Ground-state phase diagram of the lattice gas on the simple cubic lattice

The infinite simple cubic lattice consists of the integer points (x, y, z), with metric R² = x² + y² + z². Each site has an occupation n = 0 or 1, and H = Σ V nᵢnⱼ + Σ Y nᵢnⱼnₖnₗ − Σ μ nᵢ, counting each pair once, with couplings labelled by symmetry class. Y acts on every image of the square (0,0,0), (1,0,0), (0,1,0), (1,1,0) (3 per site).

class | R² | example | pairs per site
1 | 1 | (0,0,0) to (1,0,0) | 3
3 | 3 | (0,0,0) to (1,1,1) | 4

Bound the ground-state energy per site, E₀, for all real V₁, V₃, Y and μ.

With spatial averages θ = ⟨n⟩, P = ⟨nᵢnⱼ⟩ and U = ⟨nᵢnⱼnₖnₗ⟩, the energy per site is E = −μθ + 3V₁P₁ + 4V₃P₃ + 3YU. An inequality that holds in every state of a small cluster can be averaged over all the cluster's symmetry images. That makes it a linear constraint on these moments in any configuration, periodic or not. Below, a, b, c, … are the values on a cluster's sites, in order, and brackets give the classes of their pairs.

On the pair a (0,0,0), b (1,1,1) [in class 3], L₁ = ⟨a(1−b)⟩ = θ − P₃ ≥ 0.
On the sites of L₁, L₂ = ⟨(1−a)(1−b)⟩ = 1 − 2θ + P₃ ≥ 0.
On (0,0,0), (1,0,0) [in class 1], L₃ = ⟨(1−a)(1−b)⟩ = 1 − 2θ + P₁ ≥ 0.
On the square a (0,0,0), b (1,0,0), c (0,1,0), d (1,1,0), add these lines, whose means follow the arrows:
  ab + ac + bd + cd → 4P₁
  −4abcd → −4U
Over 2⁴ states the least sum is 0, so L₄ = P₁ − U ≥ 0.
On the sites of L₄, add:
  2(a + b + c + d) → 8θ
  −3(ab + ac + bd + cd) → −12P₁
  4abcd → 4U
Over 2⁴ states the least sum is 0, so L₅ = 2θ − 3P₁ + U ≥ 0.
On a (0,0,0), b (1,0,0), c (0,1,0), d (1,1,0), e (0,0,1), add:
  d − (a + b + c) → −2θ
  2ae + ab + ac + bd + cd → 6P₁
  −2de → −2P₃
  bc − ad → 0, in a further class 2, with R² = 2
  −3abcd → −3U
Over 2⁵ states the least sum is −1, so L₆ = 1 − 2θ + 6P₁ − 2P₃ − 3U ≥ 0.
On the sites of L₆, add:
  −2(a + b + c) → −6θ
  2ae + ab + ac + bd + cd → 6P₁
  −2de → −2P₃
  bc − ad → 0, in class 2
  −abcd → −U
Over 2⁵ states the least sum is −3, so L₇ = 3 − 6θ + 6P₁ − 2P₃ − U ≥ 0.
On a (0,0,0), b (1,0,0), c (0,1,0), d (1,1,0), e (0,0,1), f (1,0,1), add:
  2ab → 2P₁
  cf + de → 2P₃
  −2(abcd + abef) → −4U
Over 2⁶ states the least sum is 0, so L₈ = P₁ + P₃ − 2U ≥ 0.
On the sites of L₈, add:
  2(a + b) + c + d + e + f → 8θ
  −2(ab + ac + ae + bd + bf + cd + ef) → −14P₁
  cf + de → 2P₃
  2(abcd + abef) → 4U
Over 2⁶ states the least sum is 0, so L₉ = 4θ − 7P₁ + P₃ + 2U ≥ 0.
On the cube a (0,0,0), b (1,0,0), c (0,1,0), d (1,1,0), e (0,0,1), f (1,0,1), g (0,1,1), k (1,1,1), add:
  3(a + b + c + d + e + f + g + k) → 24θ
  −4(ab + ac + ae + bd + bf + cd + cg + dk + ef + eg + fk + gk) → −48P₁
  2(ak + bg + cf + de) → 8P₃
  4(abcd + abef + aceg + bdfk + cdgk + efgk) → 24U
Over 2⁸ states the least sum is 0, so L₁₀ = 3θ − 6P₁ + P₃ + 3U ≥ 0.
On the sites of L₁₀, add:
  −(ab + ac + ae + bd + bf + cd + cg + dk + ef + eg + fk + gk) → −12P₁
  ak + bg + cf + de → 4P₃
  abcd + abef + aceg + bdfk + cdgk + efgk → 6U
Over 2⁸ states the least sum is −3, so L₁₁ = 3 − 12P₁ + 4P₃ + 6U ≥ 0.
On the sites of L₁₀, add:
  −3(a + b + c + d + e + f + g + k) → −24θ
  −(ab + ac + ae + bd + bf + cd + cg + dk + ef + eg + fk + gk) → −12P₁
  3(ak + bg + cf + de) → 12P₃
  3(abcd + abef + aceg + bdfk + cdgk + efgk) → 18U
Over 2⁸ states the least sum is −15, so L₁₂ = 5 − 8θ − 4P₁ + 4P₃ + 6U ≥ 0.
On the sites of L₁₀, add:
  9(a + b + c + d + e + f + g + k) → 72θ
  −11(ab + ac + ae + bd + bf + cd + cg + dk + ef + eg + fk + gk) → −132P₁
  4(ak + bg + cf + de) → 16P₃
  8(abcd + abef + aceg + bdfk + cdgk + efgk) → 48U
Over 2⁸ states the least sum is 0, so L₁₃ = 18θ − 33P₁ + 4P₃ + 12U ≥ 0.

These, with the obvious P₃ ≥ 0 and U ≥ 0, enclose a polytope with 11 vertices. As E is linear, its least value at a vertex bounds E₀ from below.

vertex | k with Lₖ = 0 | θ | P₁ | P₃ | U | E
I | 1, 2, 3, 4, 5, 6, 7, 8, 9 | 1 | 1 | 1 | 1 | 3V₁ + 4V₃ + 3Y − μ
II | 1, 4, 5, 8, 9, 10, 13 | 0 | 0 | 0 | 0 | 0
III | 2, 8, 9, 10, 11, 13 | 1/2 | 1/3 | 0 | 1/6 | (2V₁ + Y − μ)/2
IV | 1, 6, 7 | 1/2 | 1/6 | 1/2 | 0 | (V₁ + 4V₃ − μ)/2
V | 2, 3, 4, 6, 7, 8 | 1/2 | 0 | 0 | 0 | −μ/2
VI | 1, 3, 5, 7, 10, 11, 12, 13 | 3/4 | 1/2 | 3/4 | 0 | (6V₁ + 12V₃ − 3μ)/4
VII | 2, 3, 11, 12 | 3/4 | 1/2 | 1/2 | 1/6 | (6V₁ + 8V₃ + 2Y − 3μ)/4
VIII | 1, 4, 6 | 1/4 | 0 | 1/4 | 0 | (4V₃ − μ)/4
IX | 2, 3, 5, 9, 11, 13 | 7/8 | 3/4 | 3/4 | 1/2 | (18V₁ + 24V₃ + 12Y − 7μ)/8
X | 2, 3, 12 | 5/8 | 1/4 | 1/4 | 0 | (6V₁ + 8V₃ − 5μ)/8
XI | 2, 10, 11, 12 | 1/2 | 1/4 | 0 | 0 | (3V₁ − 2μ)/4

Periodic structures realize these:
I: the full lattice.
II: the empty lattice.
III: particles only where z ≡ 0 mod 2 (2-site cell, space group P4/mmm).
IV: particles only where y + z ≡ 0 mod 2 (2-site cell, space group P4/mmm).
V: particles only where x + y + z ≡ 0 mod 2 (2-site cell, rock-salt order).
VI: vacancies only at (0,0,0), with periods (1,1,1), (1,−1,1), (−1,1,1) (4-site cell, space group Im-3m).
VII: vacancies only where 2x + 2y + z ≡ 0 mod 4 (4-site cell, space group I4/mmm).
VIII: particles only at (0,0,0), with periods (1,1,1), (1,−1,1), (−1,1,1) (4-site cell, space group Im-3m).
IX: vacancies only at (0,0,0), with periods (2,0,0), (0,2,0), (0,0,2) (8-site cell, space group Pm-3m).
X: vacancies only at (0,0,0), (1,1,0), (1,0,1), with periods (2,0,0), (0,2,0), (0,0,2) (8-site cell, space group Pm-3m).
XI: particles only at (0,0,0), (1,0,0), (0,1,0), (0,0,1), with periods (2,0,0), (0,2,0), (0,0,2) (8-site cell, space group Pm-3m).

As all 11 are realized, the bound is always exact. A realized vertex is a ground state wherever no adjacent vertex (in brackets) is lower, for example:
IX: 6V₁ + 8V₃ + 12Y ≥ μ (I), 7μ ≥ 18V₁ + 24V₃ + 12Y (II), 3μ ≥ 10V₁ + 24V₃ + 8Y (III), μ ≥ 6V₁ + 12Y (VI), μ ≥ 6V₁ + 8V₃ + 8Y (VII).
X: μ ≥ 6V₁ + 8V₃ (V), 6V₁ + 16V₃ ≥ μ (VI), 6V₁ + 8V₃ + 4Y ≥ μ (VII), μ ≥ 8V₃ (XI).
XI: 2μ ≥ 3V₁ (II), V₁ + 2Y ≥ 0 (III), V₁ ≤ 0 (V), 3V₁ + 12V₃ ≥ μ (VI), 3V₁ + 8V₃ + 2Y ≥ μ (VII), 8V₃ ≥ μ (X).

The last table starts from the box in which each moment has its own range, and admits the Lₖ by cluster size. It counts the region's vertices and those that a structure realizes. The searches whose results were kept took 0.8 s.

inequalities | vertices | realized | relative volume
none | 16 | 2 | 105
up to 2 sites | 12 | 3 | 21.9
up to 4 sites | 8 | 4 | 1.55
up to 5 sites | 9 | 6 | 1.37
up to 6 sites | 9 | 7 | 1.06
up to 8 sites | 11 | 11 | 1.00